Local energies for two electrons on two tetrahedra that share a corner

The bonds ⟨ij⟩ are 1–2, 1–3, 1–4, 2–3, 2–4, 3–4, 4–5, 4–6, 4–7, 5–6, 5–7, 6–7. An up and a down electron hop with amplitude −t, and have energy U on the same site and V on bonded sites. Enclose the lowest eigenvalue E₀ for
  (a) t = 1; U = 8; V = 0
  (b) t = 2; U = 2; V = 1
  (c) t = 1; U = 4; V = 2

Bounds are rounded outwards (lower ones down, upper ones up). Percentages come from the rounded numbers as printed.

(a) Let ψ depend on the particles' sites, in the order named. No off-diagonal element is positive, so by Perron–Frobenius some ground state is nonnegative and has every symmetry. Up to the site permutations (1 5 2 6 3 7) and (1 2), and exchanging the electrons, the amplitudes (with their weights) are ψ₁ on [1,1] (6), ψ₂ on [1,2] (12), ψ₃ on [1,4] (12), ψ₄ on [1,5] (18), ψ₅ on [4,4] (1). The weight w counts the configurations that share an amplitude. H is symmetric for the squared norm Σ wψ², and ⟨H⟩ = Σ wψ(Hψ)/Σ wψ². On the amplitudes, H acts as
  (Hψ)₁ = 8ψ₁ − 4ψ₂ − 2ψ₃
  (Hψ)₂ = −2ψ₁ − 2ψ₂ − 2ψ₃
  (Hψ)₃ = −ψ₁ − 2ψ₂ − 2ψ₃ − 3ψ₄ − ψ₅
  (Hψ)₄ = −2ψ₃ − 4ψ₄
  (Hψ)₅ = −12ψ₃ + 8ψ₅
The row sums are 2, −6, −9, −6, −4, so E₀ ≥ −9 (Gershgorin).

For any positive ψ, the lowest level is a weighted average of the entry-by-entry ratios Hψ/ψ, as the overlap of ψ with that nonnegative ground state shows. So the least ratio is a lower bound (Barta), while ⟨H⟩ is an upper bound. ψ = (1, 2, 3, 2, 3) gives Hψ = (−6, −12, −20, −14, −12), with ratios of about −6, −6, −6.67, −7, −4. The least gives E₀ ≥ −7, and ⟨H⟩ = (−36 − 288 − 720 − 504 − 36)/(6 + 48 + 108 + 72 + 9) = −176/27 ≤ −6.5185.

ψ = (6, 10, 17, 13, 14) gives Hψ = (−26, −66, −113, −86, −92), with ratios of about −4.33, −6.6, −6.65, −6.62, −6.57. The least gives E₀ ≥ −113/17 ≥ −6.6471, and ⟨H⟩ = (−936 − 7920 − 23052 − 20124 − 1288)/(216 + 1200 + 3468 + 3042 + 196) = −860/131 ≤ −6.5648.

ψ = (25, 48, 85, 66, 70) gives Hψ = (−162, −316, −559, −434, −460), with ratios of about −6.48, −6.58, −6.58, −6.58, −6.57. The least gives E₀ ≥ −79/12 ≥ −6.5834, and ⟨H⟩ = (−24300 − 182016 − 570180 − 515592 − 32200)/(3750 + 27648 + 86700 + 78408 + 4900) ≤ −6.5752.

Hence −6.5834 ≤ E₀ ≤ −6.5752, a gap of 0.12% of the trial energy's depth below the best unsymmetrized configuration (at 0). Numerically (uncertified) E₀ ≈ −6.57523, so the lower bound has over 99% of the slack.

(b) Now
  (Hψ)₁ = 2ψ₁ − 8ψ₂ − 4ψ₃
  (Hψ)₂ = −4ψ₁ − 3ψ₂ − 4ψ₃
  (Hψ)₃ = −2ψ₁ − 4ψ₂ − 3ψ₃ − 6ψ₄ − 2ψ₅
  (Hψ)₄ = −4ψ₃ − 8ψ₄
  (Hψ)₅ = −24ψ₃ + 2ψ₅
The row sums are −10, −11, −17, −12, −22, so E₀ ≥ −22.

ψ = (2, 2, 3, 2, 5) gives Hψ = (−24, −26, −43, −28, −62), with ratios of about −12, −13, −14.33, −14, −12.4. The least gives E₀ ≥ −43/3 ≥ −14.3334, and ⟨H⟩ = (−288 − 624 − 1548 − 1008 − 310)/(24 + 48 + 108 + 72 + 25) = −3778/277 ≤ −13.6389.

ψ = (8, 8, 13, 9, 20) gives Hψ = (−100, −108, −181, −124, −272), with ratios of about −12.5, −13.5, −13.92, −13.78, −13.6. The least gives E₀ ≥ −181/13 ≥ −13.9231, and ⟨H⟩ = (−4800 − 10368 − 28236 − 20088 − 5440)/(384 + 768 + 2028 + 1458 + 400) ≤ −13.6824.

ψ = (30, 31, 53, 37, 81) gives Hψ = (−400, −425, −727, −508, −1110), with ratios of about −13.33, −13.71, −13.72, −13.73, −13.70. The least gives E₀ ≥ −508/37 ≥ −13.7298, and ⟨H⟩ = (−72000 − 158100 − 462372 − 338328 − 89910)/(5400 + 11532 + 33708 + 24642 + 6561) ≤ −13.6934.

Hence −13.7298 ≤ E₀ ≤ −13.6934, a gap of 0.27% of the trial energy's depth below the best unsymmetrized configuration (at 0). Numerically E₀ ≈ −13.6941, so the lower bound has 98% of the slack.

(c) Now
  (Hψ)₁ = 4ψ₁ − 4ψ₂ − 2ψ₃
  (Hψ)₂ = −2ψ₁ − 2ψ₃
  (Hψ)₃ = −ψ₁ − 2ψ₂ − 3ψ₄ − ψ₅
  (Hψ)₄ = −2ψ₃ − 4ψ₄
  (Hψ)₅ = −12ψ₃ + 4ψ₅
The row sums are −2, −4, −7, −6, −8, so E₀ ≥ −8.

ψ = (1, 1, 2, 2, 3) gives Hψ = (−4, −6, −12, −12, −12), with ratios −4, −6, −6, −6, −4. The least gives E₀ ≥ −6, and ⟨H⟩ = (−24 − 72 − 288 − 432 − 36)/(6 + 12 + 48 + 72 + 9) = −284/49 ≤ −5.7959.

ψ = (6, 7, 14, 15, 17) gives Hψ = (−32, −40, −82, −88, −100), with ratios of about −5.33, −5.71, −5.86, −5.87, −5.88. The least gives E₀ ≥ −100/17 ≥ −5.8824, and ⟨H⟩ = (−1152 − 3360 − 13776 − 23760 − 1700)/(216 + 588 + 2352 + 4050 + 289) ≤ −5.8369.

ψ = (29, 35, 72, 78, 88) gives Hψ = (−168, −202, −421, −456, −512), with ratios of about −5.79, −5.77, −5.85, −5.85, −5.82. The least gives E₀ ≥ −421/72 ≥ −5.8473, and ⟨H⟩ = (−29232 − 84840 − 363744 − 640224 − 45056)/(5046 + 14700 + 62208 + 109512 + 7744) ≤ −5.8385.

Hence −5.8473 ≤ E₀ ≤ −5.8385, a gap of 0.15% of the trial energy's depth below the best unsymmetrized configuration (at 0). Numerically E₀ ≈ −5.83865, so the lower bound has 98% of the slack.